From DQ towards DQG, one inequality at a time: H₂NAlH, (5e, 5o)

The model geometry is planar Cs, with these bond lengths in Å: Al–N 1.78; N–H1 1.01; N–H2 1.01; Al–H3 1.61. Angles: H1–N–Al 125°, H2–N–Al 124°, H3–Al–N 116°. Dihedral: H1–N–Al–H3 180°. H is the Coulomb Hamiltonian of 5 electrons in the 5 natural orbitals of a ²A′ CASSCF/def2-SVP solution, with 9 inner orbitals (8 a′, 1 a″) kept full. This finite model is defined by its integrals in double precision, and its lower bounds say nothing about the continuum.

Orbitals (Cs labels; main atomic weights; outer means beyond the valence shells):
1 (a′): σ(N–H2); N 2p 50%, H2 1s 38%
2 (a″): N 2pπ
3 (a′): on Al; Al 3p 55%, Al 3s 36%
4 (a″): partly outer N p
5 (a′): σ*(N–H2); H2 1s 56%, N 2p 25%

The determinant Φ with occupations |22100⟩ and unpaired spins up lies at −297.9857 hartree. E is H's lowest doublet eigenvalue, in millihartree (mEh) from there, and −E will be called the correlation energy. Starting from the DQ lower bound, how much does each short violated inequality of type G buy?

Energy bounds are rounded outwards (lower ones down, upper ones up). The gaps and percentages that follow come from the printed numbers.

⟨H⟩ is linear in the one- and two-electron density matrices (the moments), so its minimum under conditions that every state obeys is a lower bound, here certified in interval arithmetic. The minimizing moments are called the optimum. With annihilators a, occupations n = a†a and their total N, ⟨B†B⟩ ≥ 0 for any linear combination B of monomials aa (D), a†a† (Q) or a†a (G). With S_z = S = 1/2, the sum rules are ⟨X(N↑ − 3)⟩ = ⟨X(N↓ − 2)⟩ = ⟨XS₊⟩ = 0 for X = 1 or a†a.

Full CI (39 ²A′ functions) gives a state Ψ with the leading weights |22100⟩ 0.979, |20120⟩ 0.0074, |02102⟩ 0.0071, |11111⟩ 0.0058 and occupations 1.980, 1.979, 1.000, 0.021, 0.021. Ψ proves E ≤ −41.464 and is numerically exact, so a lower bound's gap to that is its own slack. DQ gives E ≥ −125.4, a gap of 202% of the correlation energy, and DQG gives E ≥ −42.450 (2.4%, in 0.1 s). Each step below finds a few monomials that expose a violation in the last optimum, imposes the condition on all their combinations (a small block of its matrix), and minimizes again. Progress is given as a share of the way from DQ to DQG. Moments are uncertified, and those of the DQ optimum include the occupations 1.933, 1.933, 1.000, 0.067, 0.067.

Step 1. The optimum violates G on orbitals 1 [σ(N–H2)], 2 [N 2pπ], 4 [partly outer N p] and 5 [σ*(N–H2)]. Take B₁ = a†₄↓a₂↓, B₂ = a†₂↑a₄↑ and B₃ = a†₁↓a₅↓.
rounded mean of | Ψ | DQ
B₁†B₁ = n₂↓(1−n₄↓) = n₂↓ − n₂↓n₄↓ | 0.989 | 0.966
B₂†B₂ = (1−n₂↑)n₄↑ = n₄↑ − n₂↑n₄↑ | 0.010 | 0.034
B₃†B₃ = (1−n₁↓)n₅↓ = n₅↓ − n₁↓n₅↓ | 0.010 | 0.034
B₁†B₂ = a†₂↓a₄↓a†₂↑a₄↑ = a†₂↑a†₂↓a₄↓a₄↑ | −0.086 | −0.184
B₁†B₃ = a†₂↓a₄↓a†₁↓a₅↓ = −a†₁↓a†₂↓a₅↓a₄↓ | 0.028 | 0.180
B₂†B₃ = a†₄↑a₂↑a†₁↓a₅↓ = −a†₁↓a†₄↑a₅↓a₂↑ | −0.005 | 0.000
For B = B₁ + 2B₂ − 2B₃, the last column gives ⟨B†B⟩ = 0.966 + 4×0.034 + 4×0.034 − 4×0.184 − 4×0.180 − 8×0.000 = −0.218, against 0.653 in Ψ. Then E ≥ −113.6, up by 11.8, and 14% of the way.

Step 2. The optimum violates G on orbitals 1 [σ(N–H2)], 2 [N 2pπ], 4 [partly outer N p] and 5 [σ*(N–H2)]. Take B₁ = a†₅↑a₁↑, B₂ = a†₁↓a₅↓ and B₃ = a†₂↓a₄↓.
rounded mean of | Ψ | after step 1
B₁†B₁ = n₁↑(1−n₅↑) = n₁↑ − n₁↑n₅↑ | 0.989 | 0.965
B₂†B₂ = (1−n₁↓)n₅↓ = n₅↓ − n₁↓n₅↓ | 0.010 | 0.032
B₃†B₃ = (1−n₂↓)n₄↓ = n₄↓ − n₂↓n₄↓ | 0.010 | 0.028
B₁†B₂ = a†₁↑a₅↑a†₁↓a₅↓ = a†₁↑a†₁↓a₅↓a₅↑ | −0.084 | −0.162
B₁†B₃ = a†₁↑a₅↑a†₂↓a₄↓ = −a†₁↑a†₂↓a₅↑a₄↓ | 0.043 | 0.194
B₂†B₃ = a†₅↓a₁↓a†₂↓a₄↓ = −a†₂↓a†₅↓a₄↓a₁↓ | −0.007 | 0.013
For B = B₁ + 2B₂ − 2B₃, the last column gives ⟨B†B⟩ = 0.965 + 4×0.032 + 4×0.028 − 4×0.162 − 4×0.194 − 8×0.013 = −0.323, against 0.617 in Ψ. Then E ≥ −105.7, up by 7.9, and 24% of the way.

Step 3. The optimum violates G on orbitals 1 [σ(N–H2)], 2 [N 2pπ], 4 [partly outer N p] and 5 [σ*(N–H2)]. Take B₁ = a†₄↑a₂↑, B₂ = a†₁↓a₅↓ and B₃ = a†₁↑a₅↑.
rounded mean of | Ψ | after step 2
B₁†B₁ = n₂↑(1−n₄↑) = n₂↑ − n₂↑n₄↑ | 0.989 | 0.966
B₂†B₂ = (1−n₁↓)n₅↓ = n₅↓ − n₁↓n₅↓ | 0.010 | 0.031
B₃†B₃ = (1−n₁↑)n₅↑ = n₅↑ − n₁↑n₅↑ | 0.010 | 0.028
B₁†B₂ = a†₂↑a₄↑a†₁↓a₅↓ = −a†₁↓a†₂↑a₅↓a₄↑ | 0.043 | 0.201
B₁†B₃ = a†₂↑a₄↑a†₁↑a₅↑ = −a†₁↑a†₂↑a₅↑a₄↑ | 0.029 | 0.163
B₂†B₃ = a†₅↓a₁↓a†₁↑a₅↑ = −a†₁↑a†₅↓a₅↑a₁↓ | 0.002 | 0.000
For B = B₁ − 2B₂ − 2B₃, the last column gives ⟨B†B⟩ = 0.966 + 4×0.031 + 4×0.028 − 4×0.201 − 4×0.163 + 8×0.000 = −0.254, against 0.797 in Ψ. Then E ≥ −96.2, up by 9.5, and 35% of the way.

Step 4. The optimum violates G on orbitals 1 [σ(N–H2)], 2 [N 2pπ], 4 [partly outer N p] and 5 [σ*(N–H2)]. Take B₁ = a†₅↓a₁↓, B₂ = a†₂↑a₄↑ and B₃ = a†₁↑a₅↑.
rounded mean of | Ψ | after step 3
B₁†B₁ = n₁↓(1−n₅↓) = n₁↓ − n₁↓n₅↓ | 0.989 | 0.967
B₂†B₂ = (1−n₂↑)n₄↑ = n₄↑ − n₂↑n₄↑ | 0.010 | 0.030
B₃†B₃ = (1−n₁↑)n₅↑ = n₅↑ − n₁↑n₅↑ | 0.010 | 0.022
B₁†B₂ = a†₁↓a₅↓a†₂↑a₄↑ = −a†₁↓a†₂↑a₅↓a₄↑ | 0.043 | 0.122
B₁†B₃ = a†₁↓a₅↓a†₁↑a₅↑ = a†₁↑a†₁↓a₅↓a₅↑ | −0.084 | −0.152
B₂†B₃ = a†₄↑a₂↑a†₁↑a₅↑ = −a†₁↑a†₄↑a₅↑a₂↑ | −0.007 | 0.010
For B = B₁ − 2B₂ + 3B₃, the last column gives ⟨B†B⟩ = 0.967 + 4×0.030 + 9×0.022 − 4×0.122 − 6×0.152 − 12×0.010 = −0.235, against 0.527 in Ψ. Then E ≥ −94.3, up by 1.9, and 37% of the way.

Step 5. The optimum violates G on orbitals 1 [σ(N–H2)], 3 [on Al] and 5 [σ*(N–H2)]. Take B₁ = a†₃↑a₁↓ and B₂ = a†₃↑a₅↓.
rounded mean of | Ψ | after step 4
B₁†B₁ = n₁↓(1−n₃↑) = n₁↓ − n₁↓n₃↑ | 0.000 | 0.005
B₂†B₂ = (1−n₃↑)n₅↓ = n₅↓ − n₃↑n₅↓ | 0.000 | 0.000
B₁†B₂ = (1 − n₃↑)a†₁↓a₅↓ | 0.000 | 0.018
In the last column B₂ has a mean square of about zero, which by Cauchy–Schwarz leaves no room for such a cross term. For B = B₁ − B₂, ⟨B†B⟩ = 0.005 + 0.000 − 2×0.018 = −0.031, against 0.000 in Ψ. Then E ≥ −92.5, up by 1.8, and 40% of the way.

Step 6. The optimum violates G on orbitals 2 [N 2pπ], 3 [on Al] and 4 [partly outer N p]. Take B₁ = a†₃↑a₄↓ and B₂ = a†₃↑a₂↓.
rounded mean of | Ψ | after step 5
B₁†B₁ = (1−n₃↑)n₄↓ = n₄↓ − n₃↑n₄↓ | 0.000 | 0.004
B₂†B₂ = n₂↓(1−n₃↑) = n₂↓ − n₂↓n₃↑ | 0.000 | 0.000
B₁†B₂ = (1 − n₃↑)a†₄↓a₂↓ | 0.000 | −0.013
In the last column B₂ has a mean square of about zero, which by Cauchy–Schwarz leaves no room for such a cross term. For B = B₁ + B₂, ⟨B†B⟩ = 0.004 + 0.000 − 2×0.013 = −0.022, against 0.000 in Ψ. Then E ≥ −91.4, up by 1.1, and 41% of the way.

Step 7. The optimum violates G on orbitals 1 [σ(N–H2)], 2 [N 2pπ], 4 [partly outer N p] and 5 [σ*(N–H2)]. Take B₁ = a†₄↑a₂↑, B₂ = a†₁↑a₅↑ and B₃ = a†₂↓a₄↓.
rounded mean of | Ψ | after step 6
B₁†B₁ = n₂↑(1−n₄↑) = n₂↑ − n₂↑n₄↑ | 0.989 | 0.969
B₂†B₂ = (1−n₁↑)n₅↑ = n₅↑ − n₁↑n₅↑ | 0.010 | 0.025
B₃†B₃ = (1−n₂↓)n₄↓ = n₄↓ − n₂↓n₄↓ | 0.010 | 0.023
B₁†B₂ = a†₂↑a₄↑a†₁↑a₅↑ = −a†₁↑a†₂↑a₅↑a₄↑ | 0.029 | 0.124
B₁†B₃ = a†₂↑a₄↑a†₂↓a₄↓ = a†₂↑a†₂↓a₄↓a₄↑ | −0.086 | −0.144
B₂†B₃ = a†₅↑a₁↑a†₂↓a₄↓ = −a†₂↓a†₅↑a₄↓a₁↑ | −0.005 | 0.003
For B = B₁ − 3B₂ + 3B₃, the last column gives ⟨B†B⟩ = 0.969 + 9×0.025 + 9×0.023 − 6×0.124 − 6×0.144 − 18×0.003 = −0.261, against 0.569 in Ψ. Then E ≥ −90.1, up by 1.3, and 43% of the way.

Step 8. The optimum violates G on orbitals 1 [σ(N–H2)] and 2 [N 2pπ]. Take B₁ = a†₁↑a₁↓ and B₂ = a†₂↑a₂↓.
rounded mean of | Ψ | after step 7
B₁†B₁ = (1−n₁↑)n₁↓ = n₁↓ − n₁↑n₁↓ | 0.003 | 0.005
B₂†B₂ = (1−n₂↑)n₂↓ = n₂↓ − n₂↑n₂↓ | 0.003 | 0.003
B₁†B₂ = a†₁↓a₁↑a†₂↑a₂↓ = a†₁↓a†₂↑a₂↓a₁↑ | −0.001 | −0.011
In the last column the cross term's size exceeds the Cauchy–Schwarz limit √(0.005×0.003) = 0.004. For B = B₁ + B₂, ⟨B†B⟩ = 0.005 + 0.003 − 2×0.011 = −0.014, against 0.004 in Ψ. Then E ≥ −89.6, up by 0.5, and 43% of the way.

Step 9. The optimum violates G on orbitals 1 [σ(N–H2)], 3 [on Al] and 5 [σ*(N–H2)]. Take B₁ = a†₅↑a₃↓ and B₂ = a†₁↑a₃↓.
rounded mean of | Ψ | after step 8
B₁†B₁ = n₃↓(1−n₅↑) = n₃↓ − n₃↓n₅↑ | 0.000 | 0.004
B₂†B₂ = (1−n₁↑)n₃↓ = n₃↓ − n₁↑n₃↓ | 0.000 | 0.003
B₁†B₂ = −n₃↓a†₁↑a₅↑ | 0.000 | 0.010
In the last column the cross term's size exceeds the Cauchy–Schwarz limit √(0.004×0.003) = 0.003. For B = B₁ − B₂, ⟨B†B⟩ = 0.004 + 0.003 − 2×0.010 = −0.013, against 0.000 in Ψ. Then E ≥ −89.3, up by 0.3, and 44% of the way.

Step 10. The optimum violates G on orbitals 2 [N 2pπ], 3 [on Al] and 4 [partly outer N p]. Take B₁ = a†₂↑a₃↓ and B₂ = a†₄↑a₃↓.
rounded mean of | Ψ | after step 9
B₁†B₁ = (1−n₂↑)n₃↓ = n₃↓ − n₂↑n₃↓ | 0.000 | 0.001
B₂†B₂ = n₃↓(1−n₄↑) = n₃↓ − n₃↓n₄↑ | 0.000 | 0.000
B₁†B₂ = −n₃↓a†₄↑a₂↑ | 0.000 | −0.010
In the last column B₂ has a mean square of about zero, which by Cauchy–Schwarz leaves no room for such a cross term. For B = B₁ + B₂, ⟨B†B⟩ = 0.001 + 0.000 − 2×0.010 = −0.019, against 0.000 in Ψ. Then E ≥ −88.6, up by 0.7, and 44% of the way.

Some later steps, taken in the same way:
step | type | the block's lowest eigenvalue | E ≥ | of the way | gap over −E
15 | G | −0.016 | −81.4 | 53% | 96%
20 | G | −0.0048 | −79.3 | 56% | 91%
30 | G | −0.0020 | −78.1 | 57% | 88%
40 | G | −0.0020 | −77.7 | 58% | 87%

At step 10, withdrawing the block of step 1, 2, 3, 4, 5, 6, 7, 8, 9 or 10 would cost 4.9, 8.8, 3.1, 3.1, 0.9, 0.7, 2.1, 0.7, 0.8 or 0.7 mEh. After step 40, the whole matrix still has an eigenvalue of −0.089 in G.